Raising a lower bound with T1 and T2 operators, a few at a time: 6 electrons in 5 orbitals of hydrogen thioperoxide with its H3–O–S–H4 dihedral at 30°

Hydrogen thioperoxide (H₂OS, SMILES OS), turned about its O–S bond so that the dihedral H3–O–S–H4 is 30° (from 103°). Bond lengths in Å: O–S 1.66; O–H3 0.96. We keep 6 electrons in 5 localized RHF/6-31G* orbitals, and freeze the other 20. Filled in the mean field: 1 = σ(O–H3), 2 = σ(O–S), 3 = sp(O). Empty: 4 = σ*(O–S), 5 = σ*(O–H3).

Let a_p and b_p remove an up and a down electron from orbital p, and E_pq = a_p†a_q + b_p†b_q. Then H = Σ h_pq E_pq + ½ Σ (pq|rs) (E_pq E_rs − δ_qr E_ps) is defined by these rounded integrals, with h_pq = h_qp and (pq|rs) = (qp|rs) = (rs|pq). Any others are set to zero. That can drop small repulsion integrals, apart from their mean field, which we add to h. With that and the rounding, this H is only a model of the active space. Energies are in millihartree.
h11 = −4035, h22 = −3796, h33 = −3941, h44 = −2448, h55 = −2635, h12 = −262, h13 = −287, h14 = 9, h15 = −644, h23 = −267, h24 = −736, h25 = 32, h34 = −10, h35 = 20, h45 = 60
(11|11) = 851, (11|22) = 543, (11|33) = 583, (11|44) = 428, (11|55) = 712, (22|22) = 749, (22|33) = 573, (22|44) = 565, (22|55) = 470, (33|33) = 886, (33|44) = 466, (33|55) = 525, (44|44) = 506, (44|55) = 378, (55|55) = 678
(12|12) = 33, (13|13) = 30, (14|14) = 20, (15|15) = 179, (23|23) = 39, (24|24) = 146, (25|25) = 20, (34|34) = 34, (35|35) = 39, (45|45) = 14
(11|12) = 30, (11|13) = 32, (11|15) = 96, (11|23) = −18, (11|24) = 156, (11|25) = 21, (11|34) = −28, (11|35) = 50, (11|45) = −13, (22|12) = 44, (22|13) = −12, (22|14) = 26, (22|15) = 130, (22|23) = 48, (22|24) = 119, (22|34) = 43, (22|35) = −31, (22|45) = −14, (33|12) = −18, (33|13) = 27, (33|14) = −34, (33|15) = 166, (33|23) = 24, (33|24) = 179, (33|25) = −44, (33|34) = −14, (33|35) = −33, (33|45) = −53, (44|12) = 19, (44|14) = 16, (44|15) = 97, (44|23) = 25, (44|24) = 47, (44|34) = 30, (44|35) = −19, (44|45) = −15, (55|13) = 14, (55|15) = 18, (55|24) = 128, (55|25) = 15, (55|34) = −17, (55|35) = 42, (55|45) = −14
(12|14) = 22, (12|15) = 15, (12|24) = 15, (12|25) = 18, (12|45) = 15, (13|14) = −14, (13|15) = 25, (13|23) = −19, (13|34) = −22, (13|35) = 24, (14|25) = 14, (14|45) = 13, (15|24) = 68, (15|25) = −12, (15|35) = −13, (15|45) = −13, (23|24) = 20, (23|34) = 31, (23|35) = −28, (25|45) = 15, (34|35) = −24

E₀ is the lowest energy of this finite-basis H for N↑ = 3 up and N↓ = 3 down electrons. Write u_p = a_p†a_p and d_p = b_p†b_p for the occupations. ⟨H⟩ is linear in the moments, the expectation values of normal-ordered products, which make up the reduced density matrices (RDMs). As H is real, we can take the state to be real, so that a product and its adjoint have the same moment. We also average every state over exchanging up and down, so that ⟨d1⟩ = ⟨u1⟩ and so on. Minimizing ⟨H⟩ over all values of the moments that meet a chosen set of necessary conditions is a semidefinite program, and gives a lower bound (the variational 2-RDM method, or bootstrap).

The N-representability conditions that we impose are:
- Sum rules: ⟨(N↑ − 3)X⟩ = ⟨(N↓ − 3)X⟩ = 0, where X is 1, a_p†a_q or b_p†b_q.
- The square O†O has ⟨O†O⟩ ≥ 0 for every real combination O of the operators in a chosen basis, so that their moment matrix ⟨A†B⟩ is positive semidefinite. It has a block for each way of changing N↑ and N↓, up to exchanging them: a†a (with b†b and 1), a†b, aa, ba, a†a†, a†b†, a and a†. Complete blocks give the P (pair), Q (hole pair) and G (particle–hole) conditions.

For a cubic operator O, the three-body terms cancel in the anticommutator {O†, O} = O†O + OO†, which we take as its square. So ⟨{O†, O}⟩ ≥ 0 is one more condition on the same moments (Erdahl). Cubic operators in the basis get blocks of their own, with entries ⟨{A†, B}⟩. The blocks are a†aa (with b†ba) and b†aa, which if complete give the T2 condition, and aaa and baa, which give T1. As in the T2′ condition, block a†aa can also take linear operators L′ and L″, through ⟨(O + L′)†(O + L′) + (O + L″)(O + L″)†⟩ ≥ 0. We still write this as ⟨{O†, O}⟩, counting L′ and L″ among O's terms and marking them, as in a1′ and a1″.

This H is small enough to diagonalize, so we do that first. To make a trial state, we take the main kets of the exact lowest state, and optimize and round their amplitudes. This trial state, which we don't normalize, gives an upper bound. In its kets, pq creates the singlet pair a_p†b_q† + a_q†b_p†, and pp creates a_p†b_p†.
ψ = 1000|11 22 33⟩ − 93|11 33 44⟩ − 88|22 33 55⟩ − 21|11 22 44⟩ − 20|11 22 55⟩ − 19|13 22 55⟩ − 19|15 24 33⟩ − 16|11 23 44⟩ − 13|12 33 55⟩ + 12|11 22 45⟩ + 10|12 33 45⟩ − 10|22 33 44⟩ + 10|33 44 55⟩ − 9|11 33 55⟩ − 8|11 24 33⟩ − 8|12 33 44⟩ − 8|15 22 33⟩ + 6|11 22 34⟩ + 5|11 22 35⟩ − 3|13 22 44⟩ + 2|11 24 35⟩ + 2|11 44 55⟩ + 2|13 44 55⟩ − 2|14 22 33⟩ + 2|15 22 34⟩ − 2|15 33 44⟩ + 2|22 44 55⟩ + 2|23 44 55⟩ − 2|24 33 55⟩ − |11 25 44⟩ − |14 22 55⟩ + |14 33 55⟩
Its energy is U ≈ −14505.104, and its correlation energy, counted from its first ket, is 39. The orbitals hold 1.98, 1.98, 2.00, 0.02 and 0.02 electrons. By the gap we mean U minus the lower bound, and by a gain or loss a rise or fall of the lower bound. We also use E₀ to judge our progress and decide when to stop.

We start with every linear and quadratic operator in the basis. The bound is then −14506.382.

At each step we look for single operators or small groups that would rule out the current minimizer, and shortlist them, mainly by cheap estimates that use ψ. We try each candidate by solving again, and keep the one that raises the bound most per operator. Those that we show or work through are picked afterwards: the winner, and a sample that favours large gains and violations. Choices are made before rounding, and ties or very near ties are broken arbitrarily. Gains, losses and computed bounds follow from the rounded gaps, so a very small gain or loss shows as zero. Moments, matrix entries, weights and other diagnostics are each rounded from unrounded values, so they can disagree in the last digits, or show as zero when small. Numbers are computed in floating point unless they are called proved. Proved bounds are rounded outwards, and the windows between them come from the printed numbers, as do percentages. By the minimizer we mean the optimal moments, taken near their analytic centre if they aren't unique.

The dual solution is a certificate: it writes ⟨H⟩ as the bound plus nonnegative terms, such as weighted squares. A term's slack is its value in ψ, so the slacks add up to the gap and show where the bound, or ψ, falls short. In a tight certificate, an operator's square can therefore have a large weight only if the operator nearly annihilates ψ. A certificate's split into squares isn't unique, so squares that we quote in different places can come from different splits.

Step 1. The gap is 1.278. We try 24 candidates, and show 7.
Slack in each block or other part of the certificate, leaving out any that rounds to zero: a†a 0.80, a†b 0.10, ba 0.05, a†a† 0.16, a†b† 0.17.
Gains from some candidates: a1†a5a2, b1†b2a5, b5†b4a5 and a4′ → 0.010; b1†a5a1, b1†a4a2, b2†a4a1 and b3†a4a3 → 0.064; b1†a4a2 and b4†a5a4 → 0.017; b2†a5a1, b5†a5a1 and b5†a5a4 → 0.035; b2†a5a1 and b5†a5a4 → 0.026; b4†a5a2 and b5†a5a1 → 0.013; b4a2a1, b1a5a1 and b3a5a3 → 0.032.
A larger group can help where its members can't. So when progress is slow, we may also add many of a block's operators at once, and repeatedly drop those that the certificate needs least. Of the groups along the way that are small enough for one step (never over 14) and keep over 15% of the gain that the pruning starts with, we take the one that gains most per operator. Blocks that are hardly violated or lack fewer than four operators are left out. A dash means that the operators added gain too little to be worth pruning, or that pruning left no such group. In block a†aa the pruning starts from only 64 of the missing operators.
block | lowest eigenvalue if complete | missing operators | gain from all | group left by pruning | its gain | per operator
a†aa | −0.0029 | 185 | 1.235 | u1a5, a1†a4a2, a2†a4a1, b1†b4a2, d1a5, b2†b5a2, d3a5, d5a4, a5′, a5″ | 0.089 | 0.0089
b†aa | −0.0014 | 50 | 1.099 | b1†a5a1, b1†a4a2, b2†a4a1, b2†a5a1, b4†a5a1, b4†a5a3, b4†a5a4, b5†a2a1, b5†a3a1, b5†a4a1, b5†a5a2, b5†a5a4 | 0.525 | 0.044
baa | −0.0013 | 50 | 0.982 | b3a3a1, b4a5a1, b3a3a2, b4a4a2, b5a5a2, b4a4a3 | 0.253 | 0.042
We keep b1†a5a1, b1†a4a2, b2†a4a1, b2†a5a1, b4†a5a1, b4†a5a3, b4†a5a4, b5†a2a1, b5†a3a1, b5†a4a1, b5†a5a2 and b5†a5a4.

If a square averages to −v at the minimizer, forcing it up to zero should raise the bound by about kv²/2, where k is its stiffness. A new operator often gains more than that, since it allows other squares too. One extra solve gives the stiffness of every square: 1/k = gᵀ(∇²Φ)⁻¹g, where g is the gradient of that average with respect to the independent moments, and Φ = −μ Σ log det is the interior-point solver's barrier, summed over the blocks and scalar inequalities, at the central path's point with μ = gap/200.

Step 2. The gap is 0.753. We try 31 candidates, and show 10.
Slack by part: a†a 0.39, a†b 0.07, ba 0.02, a†a† 0.04, a†b† 0.08, b†aa 0.15.
Terms with most slack, taking at most one from each block: the square of a1†a5 + b1†b5 + 0.57 a2†a4 + 0.57 b2†b4 + … with weight 352 has 0.15; the square of b4†a5a1 + 0.89 b5†a5a2 + 0.41 b5†a4a1 − 0.22 b4†a5a3 + … with weight 230 has 0.09.
The minimizer has ⟨u4d5⟩ = 0.0020 (0.0012 in ψ) and ⟨d5a4†a5⟩ = −0.0011 (−0.0007 in ψ; coefficient −56 in ⟨H⟩, counting every term with this moment). For A = b4†a5a1, B = b5†a5a1, C = b4†a5a3 and D = b5†a4a1,
⟨{A†, A}⟩ = ⟨u4⟩ + ⟨u1u5⟩ − ⟨u1d4⟩ − ⟨u4d5⟩ = 0.000847
⟨{A†, B}⟩ = ⟨a4†a5⟩ − ⟨d1a4†a5⟩ − ⟨d5a4†a5⟩ = 0.000365, ⟨{B†, B}⟩ = ⟨u5⟩ + ⟨u1u5⟩ − ⟨u1d5⟩ − ⟨u5d5⟩ = 0.00042
⟨{A†, C}⟩ = ⟨u5a1†a3⟩ − ⟨d4a1†a3⟩ = 0.00224, ⟨{B†, C}⟩ = −⟨a1†b4†b5a3⟩ = 0.00056, ⟨{C†, C}⟩ = ⟨u4⟩ + ⟨u3u5⟩ − ⟨u3d4⟩ − ⟨u4d5⟩ = 0.0091
⟨{A†, D}⟩ = −⟨a4†b4†b5a5⟩ = −0.00206, ⟨{B†, D}⟩ = ⟨u1a4†a5⟩ − ⟨d5a4†a5⟩ = 0.00023, ⟨{C†, D}⟩ = 0, ⟨{D†, D}⟩ = ⟨u5⟩ + ⟨u1u4⟩ − ⟨u1d5⟩ − ⟨u4d5⟩ = 0.0175
So O = A − 0.5B − 0.2C + 0.1D has ⟨{O†, O}⟩ = −0.000093, against 0.00025 in ψ.
Adding b5†a5a1 would give the enlarged matrix the lowest eigenvalue −0.00017, whose eigenvector's square has stiffness 650000, which suggests a gain of 0.009. It gains 0.030.
Other candidates:
add | lowest eigenvector of the enlarged matrix | eigenvalue −v | eigenvector's square in ψ | k | kv²/2 | gain
b2†a3a1 | 0.7 b2†a5a1 − 0.5 b5†a5a4 + 0.3 b4†a5a4 + 0.05 b2†a3a1 + … | −0.000016 | 0.000069 | 12000000 | 0.002 | 0.005
b2†a4a2 | 0.5 b2†a4a2 + 0.5 b5†a5a4 − 0.4 b2†a5a1 − 0.3 b1†a4a2 + … | −0.00016 | 0.00015 | 840000 | 0.011 | 0.031
b2†a4a2, b2†a4a3 | 0.7 b2†a4a2 + 0.4 b5†a5a4 − 0.3 b2†a5a1 − 0.2 b5†a5a2 + … | −0.00034 | 0.00012 | 490000 | 0.028 | 0.054
b2†a5a2, b3†a5a3 | 0.7 b2†a5a2 + 0.5 b3†a5a3 + 0.4 b1†a5a1 − 0.2 b1†a4a2 + … | −0.00025 | 0.000064 | 370000 | 0.012 | 0.013
b2†a5a3, b3†a5a1 | 0.8 b3†a5a1 + 0.4 b4†a5a1 − 0.3 b5†a5a2 − 0.3 b2†a5a3 + … | −0.00032 | 0.00021 | 570000 | 0.029 | 0.047
b3†a3a1 | 0.8 b4†a5a1 − 0.4 b3†a3a1 − 0.3 b1†a5a1 − 0.2 b4†a5a3 + … | −0.000070 | 0.00029 | 900000 | 0.002 | 0.006
b3†a5a1 | 0.7 b4†a5a1 + 0.6 b3†a5a1 − 0.3 b5†a5a2 − 0.2 b4†a5a3 + … | −0.00021 | 0.00040 | 440000 | 0.010 | 0.009
b4†a3a1 | 0.7 b1†a5a1 + 0.5 b4†a5a1 − 0.3 b2†a5a1 − 0.009 b4†a3a1 + … | −0.000072 | 0.00012 | 6000000 | 0.016 | 0.029
b4†a5a2 | 0.7 b4†a5a1 + 0.5 b5†a5a2 + 0.3 b5†a4a1 − 0.07 b4†a5a2 + … | −0.000086 | 0.00013 | 4900000 | 0.018 | 0.026
We keep b2†a4a2, which takes two electrons from σ(O–S) and σ*(O–S) and puts one into σ(O–S). The new certificate has b2†a4a2 in the square of b1†a5a1 − 0.97 b1†a4a2 − 0.84 b2†a5a1 + 0.38 b2†a4a2 + …, with weight 180.

Step 3. The gap is 0.722. We try 30 candidates.
As a check, we then solve for each operator not yet in block b†aa, with these gains: b1†a2a1 → 0.002; b1†a3a1 → 0.010; b1†a4a1 → 0.009; b1†a3a2 → 0.005; b1†a5a2 → 0.018; b1†a4a3 → 0.022; b1†a5a3 → 0.016; b1†a5a4 → 0.016; b2†a2a1 → 0.010; b2†a3a1 → 0.007; b2†a3a2 → 0.007; b2†a5a2 → 0.001; b2†a4a3 → 0.023; b2†a5a3 → 0.017; b2†a5a4 → 0.003; b3†a2a1 → 0.002; b3†a3a1 → 0.003; b3†a4a1 → 0.020; b3†a5a1 → 0.004; b3†a3a2 → 0.002; b3†a4a2 → 0.016; b3†a5a2 → 0.004; b3†a4a3 → 0.008; b3†a5a3 → 0.001; b3†a5a4 → 0.002; b4†a2a1 → 0.019; b4†a3a1 → 0.030; b4†a4a1 → 0.019; b4†a3a2 → 0.011; b4†a4a2 → 0.014; b4†a5a2 → 0.025; b4†a4a3 → 0.008; b5†a5a1 → 0.030; b5†a3a2 → 0.008; b5†a4a2 → 0.003; b5†a4a3 → 0.003; b5†a5a3 → 0.002.
The best of these is also the best of our candidates. We keep b5†a5a1, which takes two electrons from σ(O–H3) and σ*(O–H3) and puts one into σ*(O–H3). The new certificate has b5†a5a1 in the square of b1†a5a1 − 0.83 b1†a4a2 − 0.8 b4†a5a1 + 0.37 b5†a5a1 − 0.31 b5†a4a1 + …, with weight 177, and its cross terms with b5†a5a1 supply −41 of the coefficient −52 of ⟨u1a4†a5⟩ in ⟨H⟩.

Step 4. The gap is 0.692. We try 30 candidates, and show 9.
The minimizer has ⟨a1†a4†a5a2⟩ = −0.0058 (−0.0053 in ψ; coefficient −212 in ⟨H⟩) and ⟨u4d4⟩ = 0.0103 (0.0098 in ψ). For A = b5†a5a2, B = b4†a4a2, C = b5†a4a1 and D = b4†a5a1,
⟨{A†, A}⟩ = ⟨u5⟩ + ⟨u2u5⟩ − ⟨u2d5⟩ − ⟨u5d5⟩ = 0.002040
⟨{A†, B}⟩ = −⟨a4†b5†b4a5⟩ = −0.000548, ⟨{B†, B}⟩ = ⟨u4⟩ + ⟨u2u4⟩ − ⟨u2d4⟩ − ⟨u4d4⟩ = 0.000485
⟨{A†, C}⟩ = ⟨a1†a4†a5a2⟩ = −0.005795, ⟨{B†, C}⟩ = −⟨a1†b4†b5a2⟩ = 0.002179, ⟨{C†, C}⟩ = ⟨u5⟩ + ⟨u1u4⟩ − ⟨u1d5⟩ − ⟨u4d5⟩ = 0.01767
⟨{A†, D}⟩ = −⟨a1†b5†b4a2⟩ = 0.000533, ⟨{B†, D}⟩ = ⟨a1†a5†a4a2⟩ = −0.000120, ⟨{C†, D}⟩ = −⟨a4†b4†b5a5⟩ = −0.00207, ⟨{D†, D}⟩ = ⟨u4⟩ + ⟨u1u5⟩ − ⟨u1d4⟩ − ⟨u4d5⟩ = 0.00091
So O = A − 0.8B + 0.5C + 0.4D has ⟨{O†, O}⟩ = −0.000073, against 0.00079 in ψ.
Adding b4†a4a2 would give eigenvalue −0.00015 and stiffness 460000, so we expect 0.005. It gains 0.016.
Other candidates:
add | eigenvector | −v | in ψ | k | kv²/2 | gain
b1†a3a1 | 0.6 b2†a5a1 + 0.6 b5†a5a2 − 0.3 b5†a5a4 − 0.2 b1†a3a1 + … | −0.000036 | 0.00010 | 4000000 | 0.003 | 0.009
b1†a5a4 | 0.7 b2†a5a1 − 0.6 b5†a5a4 + 0.2 b4†a5a4 − 0.009 b1†a5a4 + … | −0.000040 | 0.000042 | 14000000 | 0.011 | 0.016
b2†a5a3, b3†a5a1 | 0.7 b3†a5a1 − 0.4 b5†a5a2 − 0.3 b2†a5a3 − 0.2 b5†a5a1 + … | −0.00029 | 0.00013 | 640000 | 0.027 | 0.054
b2†a5a4 | 0.6 b4†a5a4 − 0.5 b5†a5a1 + 0.4 b4†a5a1 + 0.013 b2†a5a4 + … | −0.00010 | 0.000063 | 1200000 | 0.006 | 0.017
b3†a5a1 | 0.6 b3†a5a1 + 0.5 b4†a5a1 − 0.5 b5†a5a2 − 0.2 b5†a5a1 + … | −0.00014 | 0.00034 | 510000 | 0.005 | 0.007
b4†a3a1 | 0.7 b1†a5a1 + 0.5 b4†a5a1 − 0.4 b1†a4a2 − 0.009 b4†a3a1 + … | −0.000071 | 0.00010 | 7300000 | 0.018 | 0.030
b4†a4a1, b4†a5a2 | 0.5 b4†a4a1 − 0.5 b5†a5a1 − 0.4 b5†a5a2 + 0.3 b4†a5a4 + … | −0.00030 | 0.00025 | 330000 | 0.015 | 0.030
b4†a4a3 | 0.6 b1†a4a2 − 0.4 b1†a5a1 + 0.4 b5†a5a2 − 0.2 b4†a4a3 + … | −0.000030 | 0.00010 | 3600000 | 0.002 | 0.006
We keep b4†a3a1, which takes two electrons from σ(O–H3) and sp(O) and puts one into σ*(O–S).

Step 5. The gap is 0.662. We try 35 candidates, and show 7.
Gains from some candidates: b1†a5a4 → 0.017; b2†a5a4 → 0.017; b3†a4a1 → 0.008; b3†a5a1 → 0.014; b4†a4a1 and b4†a5a2 → 0.028; b4†a4a1, b4†a5a2 and b4†a4a3 → 0.034; b4†a4a1, b4†a5a2 and b5†a4a2 → 0.039.
We again add many operators at once and prune them. In block a†aa the pruning starts from only 64 of the missing operators.
block | lowest eigenvalue if complete | missing operators | gain from all | group left by pruning | its gain | per operator
a†aa | −0.0015 | 185 | 0.619 | – | – | –
b†aa | −0.00075 | 35 | 0.483 | b1†a5a3, b2†a5a2, b2†a5a4, b3†a5a1 | 0.093 | 0.023
baa | −0.00069 | 50 | 0.369 | b1a2a1, b2a2a1, b1a3a1, b3a3a1, b4a5a1, b5a5a1, b2a3a2, b3a3a2, b4a4a2, b5a4a2, b1a5a4 | 0.073 | 0.0066
We keep b1†a5a3, b2†a5a2, b2†a5a4 and b3†a5a1.

Step 6. The gap is 0.569. We try 27 candidates, and show 7.
add | eigenvector | −v | in ψ | k | kv²/2 | gain
b1†a2a1 | 0.6 b1†a4a2 + 0.4 b3†a5a1 − 0.4 b1†a2a1 − 0.3 b1†a5a1 + … | −0.000052 | 0.00011 | 1700000 | 0.002 | 0.005
b1†a4a1 | 0.4 b4†a5a4 + 0.4 b1†a4a2 − 0.4 b5†a5a4 + 0.3 b1†a4a1 + … | −0.000038 | 0.000092 | 3300000 | 0.002 | 0.006
b1†a5a2 | 0.5 b1†a5a1 + 0.5 b5†a5a4 − 0.4 b4†a5a4 + 0.2 b1†a5a2 + … | −0.000094 | 0.000043 | 1900000 | 0.008 | 0.016
b2†a2a1 | 0.5 b2†a5a1 − 0.4 b4†a5a1 − 0.3 b1†a5a1 + 0.3 b2†a2a1 + … | −0.000055 | 0.00011 | 1400000 | 0.002 | 0.007
b2†a5a3 | 0.6 b2†a5a2 + 0.5 b2†a5a3 − 0.4 b3†a5a1 + 0.3 b5†a5a2 + … | −0.00016 | 0.000088 | 1300000 | 0.017 | 0.021
b4†a5a2 | 0.7 b4†a5a1 + 0.4 b5†a5a2 + 0.2 b5†a5a1 − 0.1 b4†a5a2 + … | −0.00012 | 0.00015 | 3300000 | 0.024 | 0.035
b5†a3a2 | 0.7 b5†a5a2 + 0.4 b4†a5a1 + 0.3 b2†a5a2 − 0.006 b5†a3a2 + … | −0.000026 | 0.00011 | 10000000 | 0.003 | 0.008
We keep b4†a5a2, which takes two electrons from σ(O–S) and σ*(O–H3) and puts one into σ*(O–S). Since b4†a5a2 takes an electron from the nearly empty σ*(O–H3), and its adjoint puts an electron into the nearly full σ(O–S), both nearly annihilate ψ, and its square averages to only 0.018 there.

Step 7. The gap is 0.534. We try 24 candidates, and show 7.
Terms with most slack: the square of a1†a5 + b1†b5 + 0.58 a2†a4 + 0.58 b2†b4 + … with weight 387 has 0.13; the square of b4†a5a1 + 0.6 b5†a5a2 + 0.51 b1†a5a1 − 0.37 b5†a5a4 + … with weight 252 has 0.05.
add | eigenvector | −v | in ψ | k | kv²/2 | gain
b1†a5a4 | 0.5 b5†a5a4 − 0.5 b2†a5a1 − 0.4 b5†a5a2 + 0.009 b1†a5a4 + … | −0.000042 | 0.000048 | 14000000 | 0.012 | 0.015
b2†a5a3 | 0.6 b2†a5a2 + 0.5 b2†a5a3 − 0.3 b3†a5a1 + 0.3 b5†a5a2 + … | −0.00015 | 0.000086 | 1400000 | 0.016 | 0.023
b3†a5a2 | 0.9 b2†a5a2 + 0.3 b2†a4a1 + 0.2 b2†a5a1 − 0.1 b3†a5a2 + … | −0.00010 | 0.000037 | 3100000 | 0.016 | 0.023
b3†a5a3 | 0.7 b2†a5a2 + 0.5 b3†a5a3 + 0.3 b2†a4a1 + 0.2 b3†a5a1 + … | −0.00010 | 0.000020 | 1900000 | 0.010 | 0.011
b4†a2a1 | 0.5 b5†a5a4 − 0.5 b2†a5a1 − 0.4 b4†a5a4 − 0.009 b4†a2a1 + … | −0.000022 | 0.000058 | 12000000 | 0.003 | 0.006
b5†a3a2 | 0.6 b5†a5a2 + 0.5 b4†a5a1 + 0.3 b2†a5a2 − 0.006 b5†a3a2 + … | −0.000023 | 0.00010 | 14000000 | 0.004 | 0.008
b5†a4a2 | 0.6 b4†a5a4 − 0.5 b2†a5a2 − 0.3 b1†a5a1 + 0.2 b5†a4a2 + … | −0.000040 | 0.00010 | 1800000 | 0.001 | 0.006
We keep b2†a5a3, which takes two electrons from sp(O) and σ*(O–H3) and puts one into σ(O–S). To see why b2†a5a3 and b4†a3a1 go together, note that b2†a5a3|15 24 33⟩ = b4†a3a1|11 22 33⟩ and b2†a5a3|12 33 45⟩ = −b4†a3a1|11 22 33⟩. In ψ, |15 24 33⟩, |12 33 45⟩ and |11 22 33⟩ have amplitudes −19, 10 and 1000, so they cancel in b2†a5a3 + 0.029 b4†a3a1. Its square averages to 0.0010 in ψ, against 0.0018 for b2†a5a3 alone. The new certificate has b2†a5a3 in the square of b2†a5a2 − 0.74 b4†a5a4 + 0.66 b2†a5a3 + 0.31 b2†a5a1 + …, with weight 105, and its cross terms with b2†a5a3 supply −43 of the coefficient −48 of ⟨d2a1†a3⟩ in ⟨H⟩.

Step 8. The gap is 0.511. We try 28 candidates, and show 9.
Slack by part: a†a 0.26, a†b 0.03, ba 0.02, a†a† 0.03, a†b† 0.05, b†aa 0.12.
add | eigenvector | −v | in ψ | k | kv²/2 | gain
b1†a3a2 | 0.7 b1†a4a2 − 0.5 b1†a5a1 − 0.3 b4†a5a1 + 0.04 b1†a3a2 + … | −0.000012 | 0.000053 | 25000000 | 0.002 | 0.005
b1†a4a3 | 0.6 b3†a5a1 + 0.5 b4†a5a1 − 0.4 b2†a5a1 + 0.1 b1†a4a3 + … | −0.000020 | 0.000066 | 12000000 | 0.002 | 0.005
b1†a5a4 | 0.6 b5†a5a4 − 0.5 b2†a5a1 − 0.3 b4†a5a4 + 0.01 b1†a5a4 + … | −0.000045 | 0.000049 | 14000000 | 0.014 | 0.016
b2†a2a1 | 0.4 b5†a5a2 + 0.4 b2†a5a1 + 0.4 b2†a2a1 + 0.4 b1†a4a2 + … | −0.000039 | 0.000077 | 1600000 | 0.001 | 0.005
b2†a3a2 | 0.6 b1†a4a2 − 0.5 b1†a5a1 + 0.4 b4†a5a4 − 0.09 b2†a3a2 + … | −0.000012 | 0.000034 | 9900000 | 0.001 | 0.003
b3†a5a2 | 0.6 b2†a5a2 − 0.4 b2†a5a3 + 0.4 b3†a5a1 − 0.2 b3†a5a2 + … | −0.00011 | 0.000062 | 1500000 | 0.009 | 0.020
b3†a5a3 | 0.6 b3†a5a3 + 0.5 b2†a5a2 + 0.5 b3†a5a1 − 0.3 b2†a5a3 + … | −0.00012 | 0.000038 | 1800000 | 0.013 | 0.017
b4†a4a1 | 0.6 b3†a5a1 + 0.5 b4†a4a1 − 0.4 b5†a5a2 − 0.2 b2†a5a3 + … | −0.00010 | 0.00010 | 480000 | 0.002 | 0.006
b5†a3a2 | 0.5 b4†a5a1 + 0.5 b3†a5a1 − 0.4 b5†a5a4 − 0.007 b5†a3a2 + … | −0.000029 | 0.000077 | 9600000 | 0.004 | 0.009
We keep b3†a5a2, which takes two electrons from σ(O–S) and σ*(O–H3) and puts one into sp(O). Since b3†a5a2 puts an electron into the nearly full sp(O), and its adjoint puts an electron into the nearly full σ(O–S), both nearly annihilate ψ, and its square averages to only 0.010 there.

Step 9. The gap is 0.491. We try 29 candidates, and show 8.
add | eigenvector | −v | in ψ | k | kv²/2 | gain
b1†a5a2 | 0.6 b5†a5a4 + 0.5 b1†a5a1 − 0.4 b4†a5a4 + 0.2 b1†a5a2 + … | −0.000088 | 0.000029 | 2400000 | 0.009 | 0.018
b1†a5a4 | 0.6 b5†a5a4 − 0.5 b2†a5a1 − 0.3 b4†a5a4 + 0.01 b1†a5a4 + … | −0.000046 | 0.000058 | 15000000 | 0.016 | 0.018
b2†a3a2 | 0.7 b1†a4a2 − 0.5 b1†a5a1 + 0.3 b2†a5a1 − 0.09 b2†a3a2 + … | −0.000012 | 0.000037 | 16000000 | 0.001 | 0.003
b2†a4a3 | 0.6 b3†a5a1 + 0.4 b1†a5a1 − 0.3 b1†a4a2 − 0.1 b2†a4a3 + … | −0.000030 | 0.00010 | 5400000 | 0.002 | 0.005
b3†a3a1 | 0.5 b3†a5a1 − 0.4 b4†a5a1 − 0.4 b2†a5a3 + 0.3 b3†a3a1 + … | −0.000043 | 0.00010 | 2600000 | 0.002 | 0.006
b3†a4a3 | 0.5 b5†a5a4 + 0.3 b2†a5a2 − 0.3 b4†a5a1 + 0.3 b3†a4a3 + … | −0.000038 | 0.00010 | 3900000 | 0.003 | 0.008
b3†a5a3 | 0.7 b3†a5a3 + 0.5 b2†a5a2 + 0.3 b3†a5a1 + 0.2 b1†a5a1 + … | −0.000071 | 0.000020 | 1500000 | 0.004 | 0.006
b4†a2a1 | 0.5 b5†a5a4 − 0.5 b2†a5a1 + 0.3 b2†a4a2 − 0.01 b4†a2a1 + … | −0.000028 | 0.000073 | 10000000 | 0.004 | 0.007
We keep b1†a5a2, which takes two electrons from σ(O–S) and σ*(O–H3) and puts one into σ(O–H3).

In tables, O combines the new operators, and perhaps some already in the basis, so that its square has a negative average at the minimizer.

Steps 10 to 12, showing only what we keep:
step | gap | add | O | ⟨{O†, O}⟩ | in ψ | gain
10 | 0.473 | b1†a5a4 | (no short one found with round coefficients and a sizeable violation) | – | – | 0.026
11 | 0.447 | b1†a4a1, b3†a4a1 | (no short one found with round coefficients and a sizeable violation) | – | – | 0.031
12 | 0.416 | b4†a3a2 | (no short one found with round coefficients and a sizeable violation) | – | – | 0.017

Step 13. The gap is 0.399. We try 28 candidates, and show 6.
Terms with most slack: the square of a1†a5 + b1†b5 + 0.7 a2†a4 + 0.7 b2†b4 + … with weight 300 has 0.10; the square of b2†a5a2 − 0.9 b1†a4a1 − 0.77 b2†a4a2 + 0.65 b2†a5a3 + … with weight 127 has 0.027.
Gains from some candidates: b1†a2a1 and b1†a3a2 → 0.029; b1†a3a2 → 0.004; b2†a2a1 and b2†a3a1 → 0.021; b2†a4a3 → 0.012; b3†a5a3 → 0.014; b4†a4a3 → 0.003.
We again add many operators at once and prune them. In block a†aa the pruning starts from only 64 of the missing operators.
block | lowest eigenvalue if complete | missing operators | gain from all | group left by pruning | its gain | per operator
a†aa | −0.00066 | 185 | 0.356 | – | – | –
b†aa | −0.00036 | 23 | 0.220 | b1†a2a1, b1†a3a2, b2†a4a3, b4†a2a1 | 0.069 | 0.017
baa | −0.00027 | 50 | 0.161 | – | – | –
We keep b1†a2a1, b1†a3a2, b2†a4a3 and b4†a2a1.

Step 14, showing only what we keep:
step | gap | add | O | ⟨{O†, O}⟩ | in ψ | gain
14 | 0.330 | b3†a4a3 | (no short one found with round coefficients and a sizeable violation) | – | – | 0.015

Step 15. The gap is 0.315. We try 23 candidates, and show 5.
Gains from some candidates: b1†a3a1, b2†a3a1, b3†a2a1 and b5†a5a3 → 0.044; b2†a3a1 → 0.009; b3†a5a4 → 0.006; b4†a4a1 → 0.003; b5†a4a2 → 0.007.
We again add many operators at once and prune them. In block a†aa the pruning starts from only 64 of the missing operators.
block | lowest eigenvalue if complete | missing operators | gain from all | group left by pruning | its gain | per operator
a†aa | −0.00044 | 185 | 0.272 | – | – | –
b†aa | −0.00021 | 18 | 0.136 | b1†a4a3, b3†a4a2, b5†a3a2 | 0.037 | 0.012
baa | −0.00016 | 50 | 0.093 | – | – | –
We keep b1†a4a3, b3†a4a2 and b5†a3a2.

Steps 16 to 18, showing only what we keep:
step | gap | add | O | ⟨{O†, O}⟩ | in ψ | gain
16 | 0.278 | b4†a4a3 | (no short one found with round coefficients and a sizeable violation) | – | – | 0.010
17 | 0.268 | b5†a4a3 | (no short one found with round coefficients and a sizeable violation) | – | – | 0.009
18 | 0.259 | b3†a5a3 | (no short one found with round coefficients and a sizeable violation) | – | – | 0.009

Step 19. The gap is 0.250. We try 17 candidates, and show 5.
Terms with most slack: the square of a1†a5 + b1†b5 + 0.91 a2†a4 + 0.91 b2†b4 + … with weight 221 has 0.09; the square of b2†a4a2 − 0.96 b2†a5a1 + 0.72 b5†a5a4 − 0.72 b1†a4a3 + … with weight 161 has 0.025.
Gains from some candidates: b2†a2a1, b2†a3a1 and b3†a3a1 → 0.023; b2†a3a1 → 0.006; b4†a4a1 → 0.006; b5†a4a2 → 0.005; b5†a5a3 → 0.005.
We again add many operators at once and prune them. In block a†aa the pruning starts from only 64 of the missing operators.
block | lowest eigenvalue if complete | missing operators | gain from all | group left by pruning | its gain | per operator
a†aa | −0.00034 | 185 | 0.207 | – | – | –
b†aa | −0.00015 | 12 | 0.071 | b2†a2a1, b2†a3a1, b4†a4a2, b5†a4a2 | 0.036 | 0.0090
baa | −0.00014 | 50 | 0.054 | – | – | –
We keep b2†a2a1, b2†a3a1, b4†a4a2 and b5†a4a2.

At steps 2, 8 and 17 we also tried adding many operators at once and pruning them, but got no better small group. With 42 operators added, the bound is −14505.318 and the gap is 0.214. We stop here to keep the program small.

To judge what completing one block would gain, we can add up kv²/2 over the negative eigenvectors that it would have at the last minimizer:
block | lowest eigenvalue | Σ kv²/2 | gain
a†aa | −0.00026 | 0.17 | 0.171
b†aa | −0.00010 | 0.028 | 0.035
aaa | 0 | 0 | 0.000
baa | −0.00011 | 0.027 | 0.035
Completing every cubic block would leave a gap of 0.041.

To see which of the first 18 choices still matter, we take each out of the final basis in turn:
operators | gain when added | loss if removed now
b1†a5a1, b1†a4a2, b2†a4a1, b2†a5a1, b4†a5a1, b4†a5a3, b4†a5a4, b5†a2a1, b5†a3a1, b5†a4a1, b5†a5a2, b5†a5a4 | 0.525 | 0.442
b2†a4a2 | 0.031 | 0.015
b5†a5a1 | 0.030 | 0.028
b4†a3a1 | 0.030 | 0.020
b1†a5a3, b2†a5a2, b2†a5a4, b3†a5a1 | 0.093 | 0.117
b4†a5a2 | 0.035 | 0.012
b2†a5a3 | 0.023 | 0.008
b3†a5a2 | 0.020 | 0.010
b1†a5a2 | 0.018 | 0.033
b1†a5a4 | 0.026 | 0.041
b1†a4a1, b3†a4a1 | 0.031 | 0.042
b4†a3a2 | 0.017 | 0.016
b1†a2a1, b1†a3a2, b2†a4a3, b4†a2a1 | 0.069 | 0.063
b3†a4a3 | 0.015 | 0.009
b1†a4a3, b3†a4a2, b5†a3a2 | 0.037 | 0.029
b4†a4a3 | 0.010 | 0.010
b5†a4a3 | 0.009 | 0.008
b3†a5a3 | 0.009 | 0.014

A cheaper search takes the candidate with the highest score per operator at each step, without trying the others. Let −v be the lowest eigenvalue that the candidate's block would have at the minimizer, and s the average in ψ of that eigenvector's square. From the same start, each score picks up to 13 operators, and stops sooner if it finds no candidate that fits. These are its picks, and the gap after each:
By the violation v: b2†a5a1 and b5†a5a4 → 1.252; b2†a4a2 → 1.214; b1†a5a2 → 1.174; b2†a4a3 → 1.072; b4†a5a1, b4†a5a3, b5†a4a1 and b5†a5a2 → 0.908; b4†a4a2 → 0.841; b5†a5a1 → 0.807; b4†a4a1 and b4†a5a2 → 0.745.
By the relative violation v/(v + s): b1†a4a2 and b4†a5a4 → 1.261; b2†a4a1 → 1.259; b3†a4a3 → 1.251; b3†a4a2 → 1.242; b1†a5a1 → 1.192; b5†a3a1 → 1.132; b5†a2a1 → 1.076; b5†a5a4 → 1.051; b1†a5a2 → 1.021; b2†a5a1 → 0.980; b2†a5a2 → 0.864; b3†a5a2 → 0.768.
By their product v²/(v + s): b2†a5a1 and b5†a5a4 → 1.252; b2†a4a2 → 1.214; b1†a5a2 and b2†a4a3 → 1.072; b4†a5a1, b4†a5a3, b5†a4a1 and b5†a5a2 → 0.908; b4†a4a2 → 0.841; b5†a5a1 → 0.807; b4†a4a1 and b4†a5a2 → 0.745.
By the estimate kv²/2, capped at gap × v/(v + s): b1†a5a1, b1†a4a2, b1†a5a3 and b2†a4a1 → 1.167; b5†a2a1 → 1.122; b4a2a1, b1a5a1 and b3a5a3 → 1.049; b2†a5a2 → 0.997; b3†a5a2 → 0.965; b1†a5a2, b4†a5a4 and b5†a5a4 → 0.819.
The search above, which also added many operators at once and pruned them, left 0.722 after 13 operators.

The sum-of-squares certificate for the conditions that we chose, rounded to rational numbers and verified in exact arithmetic, proves E₀ ≥ −14505.319. These are some of its main squares:
weight | operator | slack
473 | b1†a4a1 + 0.72 b2†a5a2 + 0.33 b3†a5a3 + 0.31 b1†a5a2 + … | 0.012
428 | b5†a5a4 − 0.58 b2†a5a1 − 0.49 b4†a5a4 − 0.35 b1†a4a2 + … | 0.010
346 | b2†a4a2 + 0.45 b2†a4a3 + 0.4 b3†a5a3 + 0.31 b4†a4a2 + … | 0.012
307 | b1†a5a1 + 0.54 b1†a5a3 + 0.44 b5†a5a1 − 0.36 b2†a2a1 + … | 0.006
204 | b3†a5a1 + 0.53 b3†a4a2 + 0.42 b3†a5a3 + 0.41 b1†a4a2 + … | 0.004
182 | b4†a5a1 + 0.61 b5†a4a2 + 0.53 b1†a2a1 − 0.46 b5†a5a1 + … | 0.006

With the trial state, we have proved −14505.319 ≤ E₀ ≤ −14505.104, a window of 0.215, or 0.55% of ψ's correlation energy. Our earlier diagonalization gave E₀ ≈ −14505.135, so the lower bound is off by 0.184 and the upper by 0.031.